Two equal rooms joined by two doors

The hard box 0 < x < 14, 0 < y < 6 has a thin hard wall at x = 7, open for 0 < y < 1 and 2 < y < 5. Bound the lowest levels of the continuum −∇².

Bounds, including those on the lowest level's shift, are rounded outwards (lower ones down, upper ones up). Gaps and the shift come from the printed numbers.

Without the wall, the first levels are 29π²/882 = 0.3245 and 85π²/1764 = 0.475576. With the doors shut, the first is 85π²/1764 = 0.475576. At energy E, the mode sin qy with q = mπ/6 has κ = √(q² − E), and with unit value at the wall and zero at both ends, its slope drops there by D = 2κ coth 7κ.

Weinstein's method lowers the levels by relaxing ψ = 0 on the wall to the single condition ∫gψ dy = 0. Take g = 4 on (1, 1.25), 4 on (1.25, 1.75), 12 on (1.75, 2), 9 on (5, 5.25) and 2 on (5.25, 6), so that G = ∫g sin qy dy = [4 cos(q) + 8 cos(7q/4) − 12 cos(2q) + 9 cos(5q) − 7 cos(21q/4) − 2 cos(6q)]/q. At E = 0.403:

m | κ | D | G | G²/D ≤
1 | 0.35895i | −0.9868 | 5.743 | −33.42
2 | 0.8328 | 1.666 | 3.323 | 6.63
3 | 1.437 | 2.874 | 5.913 | 12.17
4 | 1.996 | 3.992 | −4.502 | 5.08
5 | 2.540 | 5.080 | −1.296 | 0.34
6 | 3.077 | 6.154 | −5.218 | 4.43
7 | 3.610 | 7.220 | 0.490 | 0.04
8 | 4.1404 | 8.281 | 2.029 | 0.50
9 | 4.6694 | 9.339 | 0.949 | 0.10
10 | 5.197 | 10.39 | 1.475 | 0.21

The later terms add at most 3.62, for a total of at most −0.3. A negative total means that the constraint removes the one level below E, so λ₁ ≥ 0.403. From above, let ψ solve −∇²ψ = Eψ in each room. Across the doors it is piecewise linear, with 0 at the ends and 1 at 0.5, 5 at 2.5, 6 at 3.5 and 4 at 4.5. Its transform is F = [4 sin(q/2) − 2 sin(q) − 10 sin(2q) + 9 sin(5q/2) + 3 sin(7q/2) + 6 sin(9q/2) − 8 sin(5q)]/q². At E = 0.412:

m | κ | D | F | F²D ≤
1 | 0.37127i | −1.231 | 11.704 | −168.6
2 | 0.8274 | 1.655 | −4.071 | 27.5
3 | 1.4337 | 2.867 | −4.626 | 61.4
4 | 1.9936 | 3.987 | 2.764 | 30.5
5 | 2.538 | 5.076 | 0.932 | 4.5
6 | 3.0753 | 6.151 | 1.621 | 16.2
7 | 3.6085 | 7.217 | −0.069 | 0.1
8 | 4.1393 | 8.279 | −0.888 | 6.6
9 | 4.6685 | 9.337 | 0.387 | 1.4
10 | 5.196 | 10.39 | 0.090 | 0.1

The later terms add at most 19.7, for a total of at most −0.6. This has the sign of ∫|∇ψ|² − Eψ², so λ₁ ≤ 0.412. With several functions of each kind the sums become matrices, whose negative eigenvalues count the levels. The first row below starts afresh, with a constant g on each piece of wall and a single hat function in each door, and later rows subdivide these, most finely near the wall's tips. Levels that the first row already fixes to within 0.05% are left out.

functions g, ψ | λ₁ | λ₃ | λ₅ | λ₁'s gap/shift | time
2, 2 | 0.395 to 0.424 | 0.816 to 0.882 | 1.266 to 1.290 | 42% | 0.1 s
7, 7 | 0.4035 to 0.4091 | 0.833 to 0.846 | 1.270 to 1.275 | 8.1% | 0.1 s
14, 16 | 0.4054 to 0.4069 | 0.8377 to 0.8409 | 1.271 to 1.273 | 2.2% | 0.2 s
31, 35 | 0.40601 to 0.40613 | 0.8390 to 0.8393 | 1.271 to 1.272 | 0.17% | 0.5 s

The shift of λ₁ from the shut room is 0.06944 to 0.06957, and the table divides by the first. This shift is also the splitting from the lowest odd state, since that ignores the doors.